Density-matrix bounds for HOF⁺ as the O–F bond stretches, (5e, 4o)

The model geometry is Cs, with these bond lengths in Å: O–F 1.28; O–H 1.02. Angle: H–O–F 105°. From there O–F is set to r = 1.1, 1.28, 1.5, 1.9, 2.2, 2.6 and 3.2 Å, the pieces moving rigidly. At each point H is the Coulomb Hamiltonian of 5 electrons in the 4 natural orbitals of a ²A″ CASSCF/def2-SVP solution, with 6 inner orbitals (6 a′) kept full. This finite model is defined by its integrals in double precision, and its lower bounds say nothing about the continuum.

Orbitals at 1.28 Å (Cs labels; main atomic weights):
1 (a″): π(O–F); F 2p 75%, O 2p 25%
2 (a′): σ(O–F); F 2p 54%, O 2p 43%
3 (a″): π*(O–F); O 2p 75%, F 2p 25%
4 (a′): σ*(O–F); O 2p 44%, F 2p 39%

E(r) is H's lowest doublet eigenvalue, in millihartree (mEh) from −174.143 hartree. The correlation energy will mean its depth below Φ, the high-spin determinant of these orbitals with most weight in that state. How do the lower bounds hold up along this path, and what do they prove about its shape?

Energy bounds are rounded outwards (lower ones down, upper ones up). The gaps and percentages that follow come from the printed numbers, and are rounded up where marked ≤.

⟨H⟩ is linear in the one- and two-electron density matrices (the moments), so its minimum under conditions that every state obeys is a lower bound, here certified in interval arithmetic. The minimizing moments are called the optimum. With annihilators a, occupations n = a†a and their total N, ⟨B†B⟩ ≥ 0 for any linear combination B of monomials aa (D), a†a† (Q) or a†a (G). For aaa (T1) or a†aa (T2), the three-electron terms cancel in ⟨B†B + BB†⟩ ≥ 0. With S_z = S = 1/2, the sum rules are ⟨X(N↑ − 3)⟩ = ⟨X(N↓ − 2)⟩ = ⟨XS₊⟩ = 0 for X = 1 or a†a.

Full CI gives the trial state Ψ (²A″), which is numerically exact, so the gaps below are the lower bounds' own slack.
r | natural occupations | weight of Φ | correlation energy | E ≤
1.1 Å | 1.99 1.97 1.01 0.03 | 0.98 | 52.2 | −17.914
1.28 Å | 1.97 1.94 1.03 0.07 | 0.95 | 78.9 | −78.801
1.5 Å | 1.96 1.85 1.03 0.15 | 0.90 | 108 | −70.410
1.9 Å | 1.99 1.51 1.01 0.50 | 0.70 | 178 | −43.053
2.2 Å | 2.00 1.16 1.00 0.84 | 0.47 | 284 | −40.112
2.6 Å | 2.00 1.01 1.00 0.99 | 0.38 | 368 | −43.184
3.2 Å | 2.00 1.00 1.00 1.00 | 0.38 | 393 | −41.732
At 2.2 Å, 2.6 Å and 3.2 Å, Φ is a poor reference. It may lie well above the Hartree–Fock determinant, which would make the relative gaps there look smaller.

Lower bounds, with each gap as a share of the correlation energy:
r | DQ | DQG | DQG+T1 | DQG+T1+T2
1.1 Å | −85.8 (130%) | −18.672 (1.5%) | −17.915 (≤ 0.0020%) | −17.915 (≤ 0.0020%)
1.28 Å | −197.3 (150%) | −81.10 (2.9%) | −78.802 (≤ 0.0013%) | −78.802 (≤ 0.0013%)
1.5 Å | −259.2 (175%) | −74.76 (4.0%) | −70.500 (0.083%) | −70.411 (≤ 0.00093%)
1.9 Å | −335 (164%) | −48.31 (3.0%) | −44.740 (0.95%) | −43.054 (≤ 0.00057%)
2.2 Å | −379 (119%) | −49.18 (3.2%) | −44.70 (1.6%) | −40.113 (≤ 0.00036%)
2.6 Å | −422 (103%) | −57.11 (3.8%) | −50.26 (1.9%) | −43.185 (≤ 0.00028%)
3.2 Å | −459 (106%) | −61.8 (5.1%) | −52.97 (2.9%) | −42.011 (0.071%)
mean seconds | 0.02 | 0.04 | 0.06 | 0.2

Next is the DQG optimum, uncertified. An eigenvalue is the least value of a condition's mean square over B with coefficients of norm 1 (– if above −10⁻⁵). At 2.2 Å, 2.6 Å and 3.2 Å another doublet is so close that the optimum may resemble a mixture of states.
r | DQG gap | largest difference from Ψ's occupations | T1 eigenvalue | T2 eigenvalue | gap closed by T1
1.1 Å | 0.758 | 0.0013 | −0.00056 | −0.00060 | 99.9%
1.28 Å | 2.299 | 0.0055 | −0.0025 | −0.0027 | 99.96%
1.5 Å | 4.35 | 0.016 | −0.0092 | −0.0097 | 98%
1.9 Å | 5.257 | 0.080 | −0.027 | −0.035 | 68%
2.2 Å | 9.068 | 0.52 | −0.034 | −0.034 | 49%
2.6 Å | 13.926 | 0.56 | −0.037 | −0.037 | 49%
3.2 Å | 20.068 | 0.58 | −0.039 | −0.039 | 44%

At 1.28 Å, Ψ has the leading weights |2210⟩ 0.954, |1121⟩ 0.025, |2012⟩ 0.019 (digits are occupations of that point's natural orbitals, in order). The DQG optimum violates T1, for example on orbitals 1 [π(O–F)], 2 [σ(O–F)], 3 [π*(O–F)] and 4 [σ*(O–F)]. Take B₁ = a₄↓a₄↑a₃↓ and B₂ = a₄↓a₂↑a₁↓ (braces are anticommutators).
rounded mean of | Ψ | DQG
{B₁†, B₁} = n₃↓n₄↑n₄↓ + (1−n₃↓)(1−n₄↑)(1−n₄↓) = 1 − n₃↓ − n₄↑ − n₄↓ + n₃↓n₄↑ + n₃↓n₄↓ + n₄↑n₄↓ | 0.9548 | 0.9512
{B₂†, B₂} = n₁↓n₂↑n₄↓ + (1−n₁↓)(1−n₂↑)(1−n₄↓) | 0.0148 | 0.0163
{B₁†, B₂} = [n₄↓ + (1−n₄↓)]a†₃↓a†₄↑a₂↑a₁↓ = a†₃↓a†₄↑a₂↑a₁↓ | −0.1188 | −0.1273
In the last column the cross term's size exceeds the Cauchy–Schwarz limit √(0.9512×0.0163) = 0.1245. For B = B₁ + 7B₂, ⟨B†B + BB†⟩ = 0.9512 + 49×0.0163 − 14×0.1273 = −0.0323, against 0.0168 in Ψ. Alone, this 2×2 block gives E ≥ −81.02, closing 3.5% of the gap.

At 3.2 Å, where the DQG gap is largest in mEh, Ψ has the leading weights |2210⟩ 0.376, |2012⟩ 0.373, |2111⟩ 0.250. The DQG optimum violates T1, for example on orbitals 2 [mixed], 3 [O 2pπ] and 4 [mixed]. Take B₁ = a₄↓a₃↓a₃↑ and B₂ = a₃↓a₃↑a₂↓.
rounded mean of | Ψ | DQG
{B₁†, B₁} = n₃↑n₃↓n₄↓ + (1−n₃↑)(1−n₃↓)(1−n₄↓) = 1 − n₃↑ − n₃↓ − n₄↓ + n₃↑n₃↓ + n₃↑n₄↓ + n₃↓n₄↓ | 0.000 | 0.030
{B₂†, B₂} = n₂↓n₃↑n₃↓ + (1−n₂↓)(1−n₃↑)(1−n₃↓) | 0.000 | 0.030
{B₁†, B₂} = [n₃↑n₃↓ − (1−n₃↑)(1−n₃↓)]a†₄↓a₂↓ = −(1 − n₃↑ − n₃↓)a†₄↓a₂↓ | 0.000 | −0.069
In the last column the cross term's size exceeds the Cauchy–Schwarz limit √(0.030×0.030) = 0.030. For B = B₁ + B₂, ⟨B†B + BB†⟩ = 0.030 + 0.030 − 2×0.069 = −0.078, against 0.000 in Ψ. Alone, this 2×2 block gives E ≥ −59.57, closing 11% of the gap.

One point's lower bound and another's upper bound enclose E(3.2 Å) − E(1.28 Å), which the trial energies put at 37.069.
conditions | at least | at most | width over that
DQG | −61.8 − (−78.801) = 17.001 | −41.732 − (−81.10) = 39.368 | 60%
DQG+T1 | −52.97 − (−78.801) = 25.831 | −41.732 − (−78.802) = 37.07 | 30%
DQG+T1+T2 | −42.011 − (−78.801) = 36.79 | −41.732 − (−78.802) = 37.07 | 0.76%
DQG proves that 1.28 Å is the lowest of these points in this orbital space, whereas DQ cannot rule out 1.1 Å, 1.5 Å, 1.9 Å, 2.2 Å, 2.6 Å or 3.2 Å.